Rydberg blockade on a 21-site patch of the triangular lattice, at detuning Δ = 1

21 atoms sit on a triangular grid of spacing 1 (dots are empty):
 1   2   3   4   .
   5   6   7   8
 9  10  11  12  13
  14  15  16  17
18  19  20  21   .
A radius of 1.3 blockades 46 pairs. No such pair may be doubly excited. In units of half the Rabi frequency, H = −Σ σˣᵢ − Δk on the allowed configurations, where k counts excited atoms and Δ = 1. Bound the lowest energy E₀.

Bounds, including those on Hψ/ψ, ⟨k⟩ and the cliques' levels, are rounded outwards (lower ones down, upper ones up). Widths come from the printed bounds.

Keeping the blockade only inside the cliques {1}, {2,3,6}, {4,7,8}, {5,9,10}, {11,15}, {12,13,17}, {14,18,19}, {16,20,21} enlarges the space, which can only lower the energy. Each clique is then a superatom whose drive grows as √size, with lowest level −(1 + √(1 + 4×3))/2 > −2.303, −(1 + √(1 + 4×2))/2 = −2 and −(1 + √(1 + 4×1))/2 > −1.619, so E₀ ≥ −6×2.303 − 2 − 1.619 = −17.437.

Off-diagonal elements are ≤ 0, so E₀ ≥ min Hψ/ψ for any ψ > 0 (Barta). The N(k) configurations with k excitations leave at most F(k) atoms free to be excited. Take ψ = 0.83ᵏ. Then Hψ/ψ (last column) is lowest for an excited set that leaves the most free:
k | N | such a set | its free atoms | F | −k/0.83 − k − 0.83F ≥
0 | 1 | {} | {1…21} | 21 | −17.43
1 | 21 | {1} | {3,4,6…21} | 18 | −17.15
2 | 164 | {1,9} | {3,4,6,7,8,11,12,13,15…21} | 15 | −16.86
3 | 605 | {1,9,18} | {3,4,6,7,8,11,12,13,15,16,17,20,21} | 13 | −17.41
4 | 1109 | {1,3,9,18} | {8,11,12,13,15,16,17,20,21} | 9 | −16.29
5 | 985 | {1,4,6,9,18} | {12,13,15,16,17,20,21} | 7 | −16.84
6 | 393 | {1,4,6,9,13,18} | {15,16,20,21} | 4 | −16.55
7 | 61 | {1,4,6,9,15,18,21} | {12,13} | 2 | −17.1
8 | 3 | {1,3,8,9,11,17,18,20} | {} | 0 | −17.64
So this ψ gives E₀ ≥ −17.64. From above, ψ = 0.8ᵏ weights the rows by N×0.64ᵏ ≈ 1, 13.4, 67.2, 159, 186, 106, 27.0, 2.68, 0.0844. The unrounded weights give ⟨k⟩ ≥ 3.699, so E₀ ≤ −(1 + 2/0.8)⟨k⟩ ≤ −12.94.

Now let ψ be any function of k. Barta gives E₀ ≥ −16.75 if every ratio r(k) = ψ(k+1)/ψ(k) has F(k)r(k) ≤ 16.75 − k − k/r(k−1). Rounding each down:
  r(0) = 16.75/21 → 0.7976
  r(1) = (16.75 − 1 − 1/0.7976)/18 → 0.8053
  r(2) = (16.75 − 2 − 2/0.8053)/15 → 0.8177
  r(3) = (16.75 − 3 − 3/0.8177)/13 → 0.7754
  r(4) = (16.75 − 4 − 4/0.7754)/9 → 0.8434
  r(5) = (16.75 − 5 − 5/0.8434)/7 → 0.8316
  r(6) = (16.75 − 6 − 6/0.8316)/4 → 0.8837
  r(7) = (16.75 − 7 − 7/0.8837)/2 → 0.9143
and finally 16.75 − 8 − 8/0.9143 ≈ 0.00014 ≥ 0. This is a tridiagonal eigenproblem with squared off-diagonals (k+1)F(k) = 21, 36, 45, 52, 45, 42, 28, 16. Rayleigh's upper bound replaces F(k) by its mean (k+1)N(k+1)/N(k), giving 21, 2²×164/21 ≈ 31.2, 3²×605/164 ≈ 33.2, 4²×1109/605 ≈ 29.3, 5²×985/1109 ≈ 22.2, 6²×393/985 ≈ 14.4, 7²×61/393 ≈ 7.61, 8²×3/61 ≈ 3.15.

Or each excited atom brings its own factor:
atoms | neighbours | factor | true occupation ≈
1, 18 | 1: {2,5} | 1.12 | 0.62
4, 21 | 4: {3,7,8} | 0.89 | 0.44
9 | 9: {5,10,14} | 1.12 | 0.65
13 | 13: {8,12,17} | 0.74 | 0.31
2, 19 | 2: {1,3,5,6} | 0.55 | 0.05
3, 20 | 3: {2,4,6,7} | 0.86 | 0.13
8, 17 | 8: {4,7,12,13} | 0.86 | 0.12
5, 14 | 5: {1,2,6,9,10} | 0.54 | 0.01
6, 15 | 6: {2,3,5,7,10,11} | 0.89 | 0.37
7, 16 | 7: {3,4,6,8,11,12} | 0.55 | 0.02
10 | 10: {5,6,9,11,14,15} | 0.55 | 0.02
11 | 11: {6,7,10,12,15,16} | 0.86 | 0.13
12 | 12: {7,8,11,13,16,17} | 0.74 | 0.15
Of the 3342 configurations, none is worse than the first of these three:
  none excited, all free: −3×1.12 − 5×0.55 − 5×0.86 − 4×0.89 − 2×0.54 − 2×0.74 ≥ −16.530
  {1,4,6,9,13,15,18,21} excited, none free: −8 − 3/1.12 − 4/0.89 − 1/0.74 ≥ −16.525
  {1,4,6,9,12,15,18,21} excited, none free: −8 − 3/1.12 − 4/0.89 − 1/0.74 ≥ −16.525
So E₀ ≥ −16.530, against −17.64 with one factor.

Barta's and Rayleigh's bounds, each optimized separately, with parameters counted after symmetry and widths relative to the 5.8616 that driving provably gains below −8:
  ψ(k), from the two tridiagonal eigenvalues (8 parameters): [−16.7496, −13.0298], 63%
  a factor per excited atom (13 parameters): [−16.5120, −13.7610], 47%
  × a function of k (20 parameters, 0.1 s): [−15.4161, −13.7754], 28%
  × a factor per free atom (32 parameters, 0.3 s): [−14.3159, −13.8390], 8.1%
  × pair factors at distance 2 in the blockade graph (62 parameters, 1 s): [−14.1249, −13.8481], 4.7%
  eigenvector (all 3342 configurations): [−13.8617, −13.8616]

Elsewhere ψ(k) gives [−4.53, −4.17] at Δ = −4, [−12.44, −9.84] at Δ = 0, [−22.25, −18.03] at Δ = 2 and [−160.80, −160.15] at Δ = 20. For large Δ the ends approach −8Δ − 16/Δ and −8Δ − 3.15/Δ.